Ground state of 16 particles with the inverse-cube repulsion 1/r³ in a hard-walled disc

16 identical classical particles are confined to the disc ρ ≤ 1 in 2 dimensions. Each of the 120 pairs adds v = 1/r³, with r the straight-line distance. Enclose the lowest energy E₀ over all configurations.

Bounds, including the cost of any other n, are rounded outwards (lower ones down, upper ones up). Gaps come from the printed bounds.

The tangent in r² at r = 1.46 gives v ≥ 0.8033 − 0.22612r² (rounded outwards). All points lie in a ball of squared radius 1, so Σ_pairs r² ≤ 256, and E₀ ≥ 38. A regular 16-gon at ρ = 1 has the distances 0.39, 0.765, 1.111, 1.414, 1.663, 1.848, 1.962, 2. Unrounded, they give v = 16.83, 2.230, 0.7289, 0.3536, 0.2175, 0.1585, 0.1325, 0.1250, so E₀ ≤ 332.

The best of 600 numerical descents (4 mirror lines), with its particles grouped by ρ, and with distances and energies from the unrounded positions:
particles | ρ | azimuths φ (°) | nearest r | Σv within
4 | 0.418 | 45 135 225 315 | 0.592 | 22.73
12 | 1 | 0 30 60 90 120 150 180 210 240 270 300 330 | 0.514 | 107.53
Pairs between rows add 73.55. The total, verified and rounded up, gives E₀ ≤ 203.81.

Let K(x, x′) = Σ_m K_m(ρ, ρ′) cos m(φ − φ′). If each K_m is a positive semidefinite form in a few functions of ρ, then Σ_ij K, with i = j included, is a sum of squares. Subtracting it and sharing the one-body terms among the pairs gives E₀ ≥ 120 min [v − 2K(x, x′) + W(x) + W(x′)] with W = −K(x, x)/15. With functions adapted to the trial configuration above, a semidefinite program picks K at sampled positions, and the minimum is then bounded rigorously on small cells that cover all positions. Its dual, the relaxed optimum, is a pair distribution that no configuration need have. The table gives its (uncertified) particle count and mean ρ in zones cut midway between the rows above. Gaps are relative to 16a|v′(a)| = 353, with a = 0.514 the median nearest distance.
functions for m = 0, 1, … | relaxed optimum | lower bound | gap | seconds
3 2 1 1 | 1.01 at 0.03, 14.99 at 1 | 104.2 | 28% | 5.0
4 2 2 2 1 1 | 2.03 at 0.31, 13.97 at 1 | 162.4 | 12% | 5.1
5 4 3 3 2 2 1 1 1 | 3.92 at 0.42, 12.08 at 1 | 199.51 | 1.2% | 6.5
7 5 5 4 4 3 3 3 2 2 1 1 1 1 | 4.01 at 0.42, 11.99 at 1 | 203.59 | 0.062% | 8.7
9 7 7 6 6 5 5 5 4 4 3 3 2 2 2 2 1 1 1 1 | 4 at 0.42, 12 at 1 | 203.65 | 0.045% | 6.8

A harmonic costs nothing on a thin ring where its own sum vanishes. On the trial's largest row, the unrounded angles give Σ_ij cos m(φ − φ′) = 0, 0, 0, 0.01, 0, 0, 0, 0.03, 0, 0, 0, 143.85, 0, 0 for m = 1 to 14. Of the best kernel's gap of 0.16 (with shares from unrounded values), 21% is the trial's Σ_ij K, led by m = 4 (18%). Passing from sampled positions to whole cells loses 70%, and the rest is pairs above the minimum.

The number n of particles with ρ < 0.71875 is 4 in the trial and 4 in the best kernel's relaxed optimum. Once n is fixed, pairs with two, one or no particles there can have separate minima. For n = 4 a new kernel gives 6 × 0.58505 + 48 × 1.80703 + 66 × 1.71855 ≥ 203.67. One more kernel is made for n = 0 to 3 together and one for n = 5 to 16 together (31 s in all), and each n takes the best bound from any kernel, the earlier ones included:
n | E, at least
0 to 1 | 237.84
2 | 227.14
3 | 212.19
4 | 203.67
5 | 208.42
6 | 216.84
7 to 16 | 224.68
Every ground state thus has n = 4, and any other n costs at least 4.6 more. In all, 203.67 ≤ E₀ ≤ 203.81, a gap of 0.040% against the tangent's 47%.